A moment bootstrap for the extended Hubbard model of polyphenanthrene

An infinite chain of C4H2 units is modelled by one π orbital on each of the sites A, B, C, D (carbon). Each cell's bonds, with the far end's cell offset in brackets, are of four types:
  α: C–D, with t = 2.6
  β: A–B, with t = 2.4
  γ: A–C, D–B(1), with t = 2.2
  δ: B–A(1), with t = 2.2
Coordination numbers are 3 for A and B, and 2 for C and D.

  H = Σ_bonds [−t T_ij + V q_i q_j] + Σ_sites (U/2) q_i²,

with T_ij = Σ_σ (c†_iσ c_jσ + h.c.) and q_i = n_i − 1. Here V = 4 and U = 10. Energies are in eV. There is n = 1 electron per site, and e is the ground-state energy per site. Which families of operators raise the lower bound on e most?

Bounds on e are rounded outwards (lower ones down, upper ones up), and a tiny safety margin can shift even round values. Gaps and percentages come from the rounded bounds.

For any operators O_a, the matrix ⟨O_a† O_b⟩ is positive semidefinite. The expectation values (moments) of a ground state averaged over the symmetries of H, particle–hole included, obey this. So the least energy of all symmetric moments that do, and that have the given density, is a lower bound, which a sum of squares certifies. Sites are named by position, so B1 is site B of cell 1. The equations of motion
  [c↑(A1), H] = −2.2 [c↑(B0) + c↑(C1)] + 10(n↓(A1) − ½) c↑(A1) − 2.4 c↑(B1) + 4 [q(B0) + q(B1) + q(C1)] c↑(A1),
  [c↑(C0), H] = −2.2 c↑(A0) + 10(n↓(C0) − ½) c↑(C0) − 2.6 c↑(D0) + 4 [q(A0) + q(D0)] c↑(C0)
suggest which O to try.

Positive density matrices on single bonds, kept throughout, give e ≥ −5.8001. At that optimum the amplitudes g = ⟨c†_i↑ c_j↑⟩ around site A have Σg² = 3 × 0.500² ≈ 0.750, above Pauli's limit ⟨n↑⟩(1 − ⟨n↑⟩) = 0.500 × 0.500 ≈ 0.250. Operators are taken from windows: those of radius 0 to 3, counted in bonds, around the site C0 hold 1, 3, 6 and 11 sites. Taking as O every c_i and c†_i in the largest window gives −3.4005. That optimum has Σg² = 0.291² + 0.258² + 0.250² ≈ 0.214. The site is empty, spin up, spin down or doubly occupied with probabilities 0.250, 0.250, 0.250 and 0.250, for which Cauchy–Schwarz allows 0.250(√0.250 + √0.250)² ≈ 0.250. Adding b_iσ = (2n_i,−σ − 1)c_iσ gains nothing at this precision. With windows of radius 0, 1, 2 and 3 this bound is −5.8001, −4.8554, −3.5074 and −3.4005.

Upper bounds come from trial states. Uncorrelated sites, filled at random so as to minimize just the on-site terms, have energy 0. A Hartree–Fock state (densities that differ by up to 1.18 on equivalent sites) gives e ≤ −1.8156. Matrix-product states of bond dimension 16, 40 and 100 give e ≤ −1.9803, −2.0825 and −2.0956. A gap is the distance from a lower bound to −2.0956, relative to the energy 2.0956 gained over the uncorrelated sites.

Each round now tries every remaining family and keeps the best. One-site operators fill the window of radius 3, and the others that of radius 2, which has 5 bonds. Here a pair i, j is a bond; a triple i, j, k is any three connected sites; l is two bonds from i; ñ_i = n_i − 1; S is the spin. Adjoints and all spin components are included. The 3-site ρ is the density matrix of the sites A0 C0 D0, A0 B0 C0, A0 B0 A1 and B0 A1 C1. A ground state also has ⟨[H, O]⟩ = 0, which is tried for number-conserving O of low degree whose equation needs no new moments. Each entry is the rise of the rounded lower bound, in percent of the distance 1.3049 from −3.4005 to the upper bound, and 0 stands for anything under 0.05.
family | new moments at first | round 1 | round 2 | round 3 | round 4 | round 5 | round 6
{n_i, n_i², S_i, c†_i c_j} | 126 | 64.4 | 3.8 | 3.2 | 1.0 | 1.2 | kept
{c_i c_i, c_i c_j} | 39 | 0 | 0 | 0.9 | 0 | 0 | 0
ñ_i c_j | 80 | 68.1 | kept | kept | kept | kept | kept
S_i c_j | 90 | 18.5 | 6.0 | 6.5 | kept | kept | kept
c†_i c_j c_j | 76 | 3.7 | 2.5 | 2.6 | 1.1 | 1.2 | 1.0
S_i S_j | 23 | 0 | 0 | 0 | 0 | 0 | 0
ñ_i ñ_j | 13 | 0 | 0 | 0 | 0 | 0 | 0
S_i b_j | 90 | 17.9 | 2.8 | 2.9 | 0.6 | 0.7 | 0.6
c†_i c_j c_k | 292 | 7.6 | 6.5 | kept | kept | kept | kept
ñ_i ñ_j c_k | 256 | 0 | 0.3 | 0 | 0 | 0.1 | 0.1
c_i c_l | 38 | 0 | 0 | 0 | 0 | 0 | 0
S_i c_l | 121 | 0 | 0.5 | 2.9 | 0.6 | 0.7 | 0.6
3-site ρ | 152 | 43.2 | 4.3 | 2.1 | 0.5 | 0.6 | 0.5
⟨[H, O]⟩ = 0 | 0 | no equations | 0.9 | 3.3 | 1.4 | kept | kept
Once c†_i c_j c_k is in, the gain from ⟨[H, O]⟩ = 0 grows from 0.9% to 3.3%. Once c†_i c_j c_k is in, the gain from S_i c_l grows from 0.5% to 2.9%. Most of what {n_i, n_i², S_i, c†_i c_j} offered in round 1 is also supplied by ñ_i c_j. Most of what 3-site ρ offered in round 1 is also supplied by ñ_i c_j.

In the ladder each row adds to those above it. The last columns are some uncertified means at one optimum. Sums and limits use their unrounded values.
added | moments | largest matrix | seconds for this solve alone | lower bound | gap | T_ij on α | T_ij on β | T_ij on γ | q_i q_j on γ | T_ij on δ | Σg² | its Cauchy–Schwarz limit
bonds only | 26 | 4 | <0.1 | −5.8001 | 177% | 2.000 | 2.000 | 2.000 | −0.500 | 2.000 | 0.750 | 0.250
c_i | 36 | 11 | <0.1 | −3.4005 | 62% | 1.561 | 1.163 | 1.033 | −0.501 | 1.002 | 0.214 | 0.250
b_i | 68 | 22 | <0.1 | −3.4005 | 62% | 1.561 | 1.163 | 1.034 | −0.500 | 1.002 | 0.214 | 0.250
ñ_i c_j | 148 | 32 | 0.1 | −2.5114 | 20% | 1.348 | 1.052 | 0.938 | −0.300 | 0.954 | 0.181 | 0.249
c†_i c_j c_k | 502 | 62 | 0.6 | −2.4270 | 16% | 1.357 | 1.052 | 0.966 | −0.261 | 0.942 | 0.183 | 0.248
S_i c_j | 657 | 72 | 0.8 | −2.3425 | 12% | 1.379 | 1.060 | 0.953 | −0.245 | 0.930 | 0.181 | 0.249
⟨[H, O]⟩ = 0 | 657 | 72 | 0.8 | −2.3248 | 11% | 1.469 | 1.077 | 0.885 | −0.224 | 0.970 | 0.180 | 0.250
{n_i, n_i², S_i, c†_i c_j} | 735 | 72 | 1 | −2.3089 | 10% | 1.487 | 1.103 | 0.863 | −0.210 | 0.990 | 0.184 | 0.249
c†_i c_j c_j | 878 | 82 | 1 | −2.2956 | 9.5% | 1.489 | 1.099 | 0.865 | −0.202 | 0.987 | 0.183 | 0.248
all the others at once | 2031 | 119 | 8 | −2.2760 | 8.6% | 1.504 | 1.095 | 0.861 | −0.202 | 0.991 | 0.183 | 0.248
A spin with three neighbours has Σ_j S_i·S_j ≥ −1.25. In the row 'ñ_i c_j', site A holds a spin with probability 0.536, which allows −0.670, yet the sum is −0.693. The later rows respect this to 0.01 at that site.

From the bound −2.2956 after round 6, leaving out ñ_i c_j costs 0.1404; c_i costs 0.1166; c†_i c_j c_k costs 0.0483; S_i c_j costs 0.0469; b_i costs 0.0457; ⟨[H, O]⟩ = 0 costs 0.0189; {n_i, n_i², S_i, c†_i c_j} costs 0.0135; c†_i c_j c_j costs 0.0133.

The gap 0.1804 of the best bound splits among the terms of H by the difference of their uncertified means:
term | coefficient per site | mean in the bound | in the best trial state | part of the gap
q_i² on A and B | 2.5 | 0.46090 | 0.41537 | −0.114
q_i² on C and D | 2.5 | 0.37836 | 0.35723 | −0.053
T_ij on α bonds | −0.65 | 1.50373 | 1.50635 | −0.002
q_i q_j on α bonds | 1 | −0.28147 | −0.25240 | 0.029
T_ij on β bonds | −0.6 | 1.09536 | 1.23228 | −0.082
q_i q_j on β bonds | 1 | −0.28526 | −0.23126 | 0.054
T_ij on γ bonds | −1.1 | 0.86072 | 0.83389 | 0.030
q_i q_j on γ bonds | 2 | −0.20211 | −0.15046 | 0.103
T_ij on δ bonds | −0.55 | 0.99059 | 0.81032 | 0.099
q_i q_j on δ bonds | 1 | −0.27692 | −0.16112 | 0.116

Result: −2.2760 ≤ e ≤ −2.0956 eV, a gap of 8.6%. The best mean-field energy found, −1.8156, is too high by 0.2800 to 0.4604.